Proving the ground-state spin of a six-site cluster with seven bonds as the repulsion varies

The six sites have one orbital each, and the seven bonds are 1–2–3–4–5, 1–5, 1–6 and 4–6. The Hamiltonian is H = −t Σ hᵢⱼ + U Σ nᵢ↑nᵢ↓, where hᵢⱼ = Σσ (c†ᵢσ cⱼσ + h.c.) hops along a bond. Here t = 1, so energies are in units of t.

E(S) is the finite model's lowest energy with five electrons and total spin S. Which spin is lowest at each point of 3 ≤ U ≤ 8?

Lower bounds are rounded down, intervals where the spin is proved are rounded inwards, and those that contain a crossing outwards. Percentages come from the printed intervals.

The one-electron levels are −2.391, −0.773, −0.618, 0, 1.618 and 2.164, so five free electrons leave an open shell, with one in the orbital at −0.618. Values on a grid prove nothing in between, but each E is a minimum of functions linear in U, and so is concave. It therefore lies above the chord through any two lower bounds, between their points, and below the straight line ⟨H(U)⟩ of any one trial state, whose slope is that state's number of doubly occupied sites. The lower bounds below come from verified Cholesky factorizations (the numbers of multiplets are 210 for S = 1/2 and 84 for S = 3/2; 0.3 s in all), and the lines from the lowest state at each point, rounded upwards.

U | E(1/2) ≥ | line above E(1/2) | E(3/2) ≥ | line above E(3/2) | other spins ≥
3 | −4.7135 | −6.1653 + 0.484U | −4.5913 | −5.7607 + 0.3899U | −2.1643
4 | −4.2930 | −5.746 + 0.3633U | −4.2424 | −5.483 + 0.3102U | −2.1643
5 | −3.9757 | −5.3561 + 0.2762U | −3.9660 | −5.1918 + 0.2452U | −2.1643
5.3 | −3.8960 | −5.2484 + 0.2552U | −3.8950 | −5.1061 + 0.2286U | −2.1643
5.5 | −3.8463 | −5.1792 + 0.2424U | −3.8503 | −5.05 + 0.2182U | −2.1643
6 | −3.7325 | −5.0152 + 0.2139U | −3.7473 | −4.9138 + 0.1945U | −2.1643
6.8 | −3.5769 | −4.7789 + 0.1768U | −3.6050 | −4.7102 + 0.1626U | −2.1643
8 | −3.3907 | −4.4786 + 0.1361U | −3.4331 | −4.4412 + 0.1261U | −2.1643

The lines above E(3/2) from U = 6.8 and 8 meet at U ≈ 7.3699, at a height of −3.5119. The nearest rival chord, under E(1/2), is at −3.4885 there and clears both ends too, so S = 3/2 on that whole interval. Between U = 5 and 5.3, the chord under E(3/2) minus the line −5.3561 + 0.2762U above E(1/2) goes from 0.0091 to −0.00276, which gives S = 1/2 from 5 up to 5.230. Between U = 6 and 5.5, the chord under E(1/2) minus the line −4.9138 + 0.1945U above E(3/2) goes from 0.0143 to −0.00225, which gives S = 3/2 from 6 down to 5.568. The points were chosen one at a time, each near the middle of a long stretch that was still open. Using every interval's chords and the lines from its two ends, they decide this much:

point added | proved | share of the range left open
3 and 8 | S = 1/2 on (3, 3.48); S = 3/2 on (7.7, 8) | 84%
6 | S = 1/2 on (3, 3.6); S = 3/2 on (5.9, 6.6) and (7.07, 8) | 55%
5 | S = 1/2 on (3, 3.71) and (4.76, 5.15); S = 3/2 on (5.71, 6.6) and (7.07, 8) | 42%
4 | S = 1/2 on (3, 5.15); S = 3/2 on (5.71, 6.6) and (7.07, 8) | 21%
5.5 | S = 1/2 on (3, 5.2); S = 3/2 on (5.42, 6.6) and (7.07, 8) | 14%
6.8 | S = 1/2 on (3, 5.2); S = 3/2 on (5.42, 8) | 4.4%
5.3 | S = 1/2 on (3, 5.326); S = 3/2 on (5.375, 8) | 0.98%

The doublet and the quartet cross somewhere in 5.326 ≤ U ≤ 5.375. At U = 5.3 their lines' slopes are 0.2552 and 0.2286, so raising U favours the quartet.